The first gap of a non-separable two-dimensional optical lattice, without searching the zone

An atom in the infinite continuum has H = −(∂x² + 1.5∂y²) + V, of period 2π in each coordinate, with

V = −0.5 C₁ − 0.6 C₂ + 0.3 C₃
C₁ = cos x
C₂ = cos y
C₃ = cos x cos y

All quantities are dimensionless, and Eₙ(k) is the nth Bloch level. Bound Δ = min E₂(k) − max E₁(k).

Bounds are rounded outwards (lower ones down, upper ones up). Percentages and bounds on Δ come from the printed numbers.

First compare with separable potentials. For factors in [−1, 1], a product falls short of 1 by at most the sum of their shortfalls, and is at most the mean of their squares. Both bounds are exact at the origin:

−1 + cos x + cos y ≤ C₃ ≤ 1/2 + (1/4) cos 2x + (1/4) cos 2y
V ≥ V₋ = −0.3 − 0.2 cos x − 0.3 cos y
V ≤ V₊ = 0.15 − 0.5 cos x + 0.075 cos 2x − 0.6 cos y + 0.075 cos 2y

Their bands are sums of one-dimensional bands, whose edges are periodic or antiperiodic levels. Leaving out the constants:

axis | V₋: band 1 starts above | V₋: band 2 starts above | V₊: band 1 ends below
x | −0.020 | 0.344 | −0.019
y | −0.030 | 0.517 | 0.055

So E₁ ≤ 0.15 − 0.019 + 0.055 = 0.186 and, exciting along x, E₂ ≥ −0.3 + 0.344 − 0.03 = 0.014. These bounds overlap, so they don't decide whether there is a gap.

Next put walls at x, y = ±π. Every Bloch state is allowed by free (Neumann) walls, and every state within hard (Dirichlet) walls obeys any Bloch condition. So at all k, E₂ is at least the second free level N₂, and E₁ at most the first hard level D₁. The box's states separate by parity. Term by term V ≥ −(0.5×1 + 0.6×1 + 0.3×1) = −1.4, and subdividing the cell proves V ≥ v = −0.801.

The factor cosⁿ(x/2) vanishes on the walls, and has ⟨−∂x²⟩ = n²/(8n − 4) and ⟨cos hx⟩ = n!²/[(n − h)!(n + h)!]. The product with n = 1 and 1 has kinetic energy 1/4 + 3/8, and ⟨C₁⟩ = 1/2, ⟨C₂⟩ = 1/2 and ⟨C₃⟩ = 1/4. So D₁ ≤ 0.150.

N₂ is the least of the second all-even free level and the other parities' lowest ones. To see how one is bounded, take the lowest that is odd only in x.

function | kinetic energy t | mean square
f₁ = sin(x/2) | 0.25 | 1/2
f₂ = sin(x/2) cos y | 1.75 | 1/4
f₃ = sin(3x/2) | 2.25 | 1/2
f₄ = sin(3x/2) cos y | 3.75 | 1/4
f₅ = sin(x/2) cos 2y | 6.25 | 1/4
f₆ = sin(3x/2) cos 2y | 8.25 | 1/4

C₁f₁ = −(1/2) f₁ + (1/2) f₃
C₂f₁ = f₂
C₃f₁ = −(1/2) f₂ + (1/2) f₄
Vf₁ = 0.25 f₁ − 0.75 f₂ − 0.25 f₃ + 0.15 f₄
C₁f₂ = −(1/2) f₂ + (1/2) f₄
C₂f₂ = (1/2) f₁ + (1/2) f₅
C₃f₂ = −(1/4) f₁ + (1/4) f₃ − (1/4) f₅ + (1/4) f₆
Vf₂ = −0.375 f₁ + 0.25 f₂ + 0.075 f₃ − 0.25 f₄ − 0.375 f₅ + 0.075 f₆

Orthogonal to f₁ and f₂, H ≥ t + v ≥ 2.25 − 0.801 = 1.449. So E = 0.29 is a lower bound if the Schur complement of H − E on f₁ and f₂ is nonnegative. Each other function lowers that by at most the product of its couplings over t + v − E, which leaves 1/2 × [[a, b], [b, c]], with
a = 0.21 − 0.0625/1.159 − 0.01125/2.659 ≥ 0.151
c = 0.855 − 0.005625/1.159 − 0.03125/2.659 − 0.0703125/5.159 − 0.0028125/7.159 ≥ 0.824
|b| = |−0.375 + 0.01875/1.159 + 0.01875/2.659| ≤ 0.352
As a > 0 and ac ≥ b², this level is at least 0.29. That is above the 0.014 from V₋.

In large bases of sines and cosines, Ritz's method and a Schur complement, with V ≥ −0.801 on the omitted functions, give:

walls | first function | its energy | lowest level | second level
free | 1 | 0 | [−0.194, −0.193] | [0.918, 0.919]
free | sin(y/2) | 0.675 | [0.472, 0.473] | –
free | sin(x/2) | 0.5 | [0.30715, 0.30716] | –
free | sin(x/2) sin(y/2) | 1.25 | [1.142, 1.143] | –
hard | cos(x/2) cos(y/2) | 0.15 | [0.12105, 0.12106] | –

So N₂ ≥ 0.30715, from the sin(x/2) level, D₁ ≤ 0.12106, and Δ ≥ 0.18609. Conversely, E₂ ≤ 0.30716 at k = (1/2, 0) and E₁ ≥ 0.12105 at (1/2, 1/2), so Δ ≤ 0.18611. Reflected in the walls, a box's states are Bloch states, and here the walls lose nothing within the precision. Smaller bases, with at least one function for each level, fall short of that upper bound on Δ as follows.

kinetic energy up to | free functions | N₂ ≥ | D₁ ≤ | Δ ≥ | relative shortfall | time
1 | 5 | 0.11 | 0.16 | −0.05 | 127% | 8 ms
2.5 | 10 | 0.306 | 0.151 | 0.155 | 17% | 16 ms
5 | 17 | 0.30670 | 0.12135 | 0.18535 | 0.41% | 7 ms
10 | 33 | 0.30715 | 0.12107 | 0.18608 | 0.016% | 8 ms

Moving one pair of walls to 0 and 2π gives N₂ ≥ −0.087 and D₁ ≤ 0.444 for x; N₂ ≥ −0.005 and D₁ ≤ 0.54 for y. Each of these fails to separate the bands.